Building the Kantorovich potential of six electrons on 11 sites of a square lattice

A finite lattice model has six electrons, at most one per site. The sites are A (2,0), B (0,1), C (1,1), D (2,1), E (3,1), F (0,2), G (1,2), H (3,2), J (1,3), K (2,3), L (3,3):

      A
  B C D E
  F G   H
    J K L

The Coulomb pair energy 120/r is rounded to w = 120, 85, 60, 54, 42, 40, 38, 33 at squared distances r² = 1, 2, 4, 5, 8, 9, 10, 13. The mean occupations are ρ = A 0.3, B 0.3, C 0.85, D 0.95, E 0.4, F 0.35, G 0.95, H 0.55, J 0.5, K 0.6, L 0.25. A plan is a mixture of configurations (lists of occupied sites) with these means, and V is the least mean repulsion of any plan. No quantum state with these occupations has less.

The pair energies are
   B   C   D   E   F   G   H   J   K   L
A 54  85 120  85  42  54  54  38  40  38
B    120  60  40 120  85  38  54  42  33
C        120  60  85 120  54  60  54  42
D            120  54  85  85  54  60  54
E                 38  54 120  42  54  60
F                    120  40  85  54  38
G                         60 120  85  54
H                             54  85 120
J                                120  60
K                                    120

Given any potential u on the sites, call a configuration's repulsion minus its sum of u its net energy. If c is the lowest of the 462 net energies, averaging gives V ≥ c + Σ u_i ρ_i. Start from the Hartree potential Σ_{j≠i} w_ij ρ_j, rounded: u = A 385, B 395, C 446, D 427, E 402, F 408, G 446, H 381, J 407, K 386, L 365. The lowest is ACEFJL, with c = 858 − 385 − 446 − 402 − 408 − 407 − 365 = −1555, so V ≥ −1555 + 2481.95 = 926.95.

If every lowest configuration has at most k electrons in a set S, but ρ(S) > k, raising u on S by δ gains δ(ρ(S) − k), until a fuller configuration ties. Each step scans many sets for an S with a large gain. It lists the configurations that are lowest, then one that ties with them soonest and its present net energy.
1. S = CDGH has ρ = 3.3 but gets 1 from ACEFJL. ACFHJL has 2 there, at 895 − 385 − 446 − 408 − 381 − 407 − 365 = −1497, so δ = 58. Now u = (385, 395, 504, 485, 402, 408, 504, 439, 407, 386, 365), c = −1613, V ≥ 1060.35.
2. S = BCDEGK has ρ = 4.05 but gets at most 2 from ACEFJL, ACFHJL. ABDGHJ has 3 there, at 1015 − 385 − 395 − 485 − 504 − 439 − 407 = −1600, so δ = 13. Now u = (385, 408, 517, 498, 415, 408, 517, 439, 407, 399, 365), c = −1639, V ≥ 1087.
3. S = CDGJK has ρ = 3.85 but gets at most 3 from ABDGHJ, ABDGHK, ACEFJL. BCDGHK has 4 there, at 1153 − 408 − 517 − 498 − 517 − 439 − 399 = −1625, so δ = 14. Now u = (385, 408, 531, 512, 415, 408, 531, 439, 421, 413, 365), c = −1681, V ≥ 1098.9.
4. S = ABCDEFGJK has ρ = 5.2 but gets 5 from ABDGHJ, ABDGHK, BCDGHK. ACEFGK has 6 there, at 1030 − 385 − 531 − 415 − 408 − 531 − 413 = −1653, so δ = 28. Now u = (413, 436, 559, 540, 443, 436, 559, 439, 449, 441, 365), c = −1821, V ≥ 1104.5.
5. S = ACDGJK has ρ = 4.15 but gets 4 from ABDGHJ, ABDGHK, ACEFGK, BCDGHK. ACDGHJ has 5 there, at 1163 − 413 − 559 − 540 − 559 − 439 − 449 = −1796, so δ = 25. Now u = (438, 436, 584, 565, 443, 436, 584, 439, 474, 466, 365), c = −1921, V ≥ 1108.25.
6. S = DFJKL has ρ = 2.65 but gets 2 from ABDGHJ, ABDGHK, ACDGHJ, ACEFGK, BCDGHK. CDEFGK has 3 there, at 1163 − 584 − 565 − 443 − 436 − 584 − 466 = −1915, so δ = 6. Now u = (438, 436, 584, 571, 443, 442, 584, 439, 480, 472, 371), c = −1933, V ≥ 1112.15.
7. S = L has ρ = 0.25 but gets none from ABDGHJ, ABDGHK, ACDGHJ, ACEFGK, BCDGHK, CDEFGK. ACEGJL has 1 there, at 972 − 438 − 584 − 443 − 584 − 480 − 371 = −1928, so δ = 5. Now u = (438, 436, 584, 571, 443, 442, 584, 439, 480, 472, 376), c = −1933, V ≥ 1113.4.
8. S = FGHJKL has ρ = 3.2 but gets 3 from ABDGHJ, ABDGHK, ACDGHJ, ACEFGK, ACEGJL, BCDGHK, CDEFGK, CDEGJL. CDFGHK has 4 there, at 1161 − 584 − 571 − 442 − 584 − 439 − 472 = −1931, so δ = 2. Now u = (438, 436, 584, 571, 443, 444, 586, 441, 482, 474, 378), c = −1939, V ≥ 1113.8.
9. S = ABCDFGJKL has ρ = 5.05 but gets 5 from ABDGHJ, ABDGHK, ACDGHJ, ACEFGK, ACEGJL, BCDGHK, CDEFGK, CDEGJL, CDFGHK. ACDGJL has 6 there, at 1104 − 438 − 584 − 571 − 586 − 482 − 378 = −1935, so δ = 4. Now u = (442, 440, 588, 575, 443, 448, 590, 441, 486, 478, 382), c = −1959, V ≥ 1114.
10. S = GJK has ρ = 2.05 but gets 2 from ABDGHJ, ABDGHK, ACDGHJ, ACDGJL, ACEFGK, ACEGJL, BCDGHK, CDEFGK, CDEGJL, CDFGHK. ACEGJK has 3 there, at 1071 − 442 − 588 − 443 − 590 − 486 − 478 = −1956, so δ = 3. Now u = (442, 440, 588, 575, 443, 448, 593, 441, 489, 481, 382), c = −1965, V ≥ 1114.15.
11. S = DJK has ρ = 2.05 but gets at most 2 from ABDGHJ, ABDGHK, ACDGHJ, ACDGJL, ACEFGK, ACEGJK, ACEGJL, BCDGHK, CDEFGK, CDEGJL, CDFGHK. CDEFJK has 3 there, at 1060 − 588 − 575 − 443 − 448 − 489 − 481 = −1964, so δ = 1. Now u = (442, 440, 588, 576, 443, 448, 593, 441, 490, 482, 382), c = −1967, V ≥ 1114.2.

The lowest configurations can now be mixed into ρ, and such a plan attains the bound:
probability | configuration | repulsion | sum of u
0.2 | CDEGJL | 1105 | 3072
0.2 | CDFGHK | 1161 | 3128
0.15 | BCDGHK | 1153 | 3120
0.1 | ABDGHJ | 1015 | 2982
0.1 | CDEFGK | 1163 | 3130
0.05 | ABDGHK | 1007 | 2974
0.05 | ACDGHJ | 1163 | 3130
0.05 | ACDGJL | 1104 | 3071
0.05 | ACEGJK | 1071 | 3038
0.05 | CDEFJK | 1060 | 3027
Hence V = 0.2·1105 + 0.2·1161 + 0.15·1153 + 0.1·1015 + 0.1·1163 + 0.05·1007 + 0.05·1163 + 0.05·1104 + 0.05·1071 + 0.05·1060 = 1114.2, which is 126.24 below the mean field, Σ_{i<j} w_ij ρ_i ρ_j ≈ 1240.44. Relative to that 126.24, the gap was 148% initially, 12% after step 3, 1.6% after step 6, 0.16% after step 9 and 0.040% after step 10.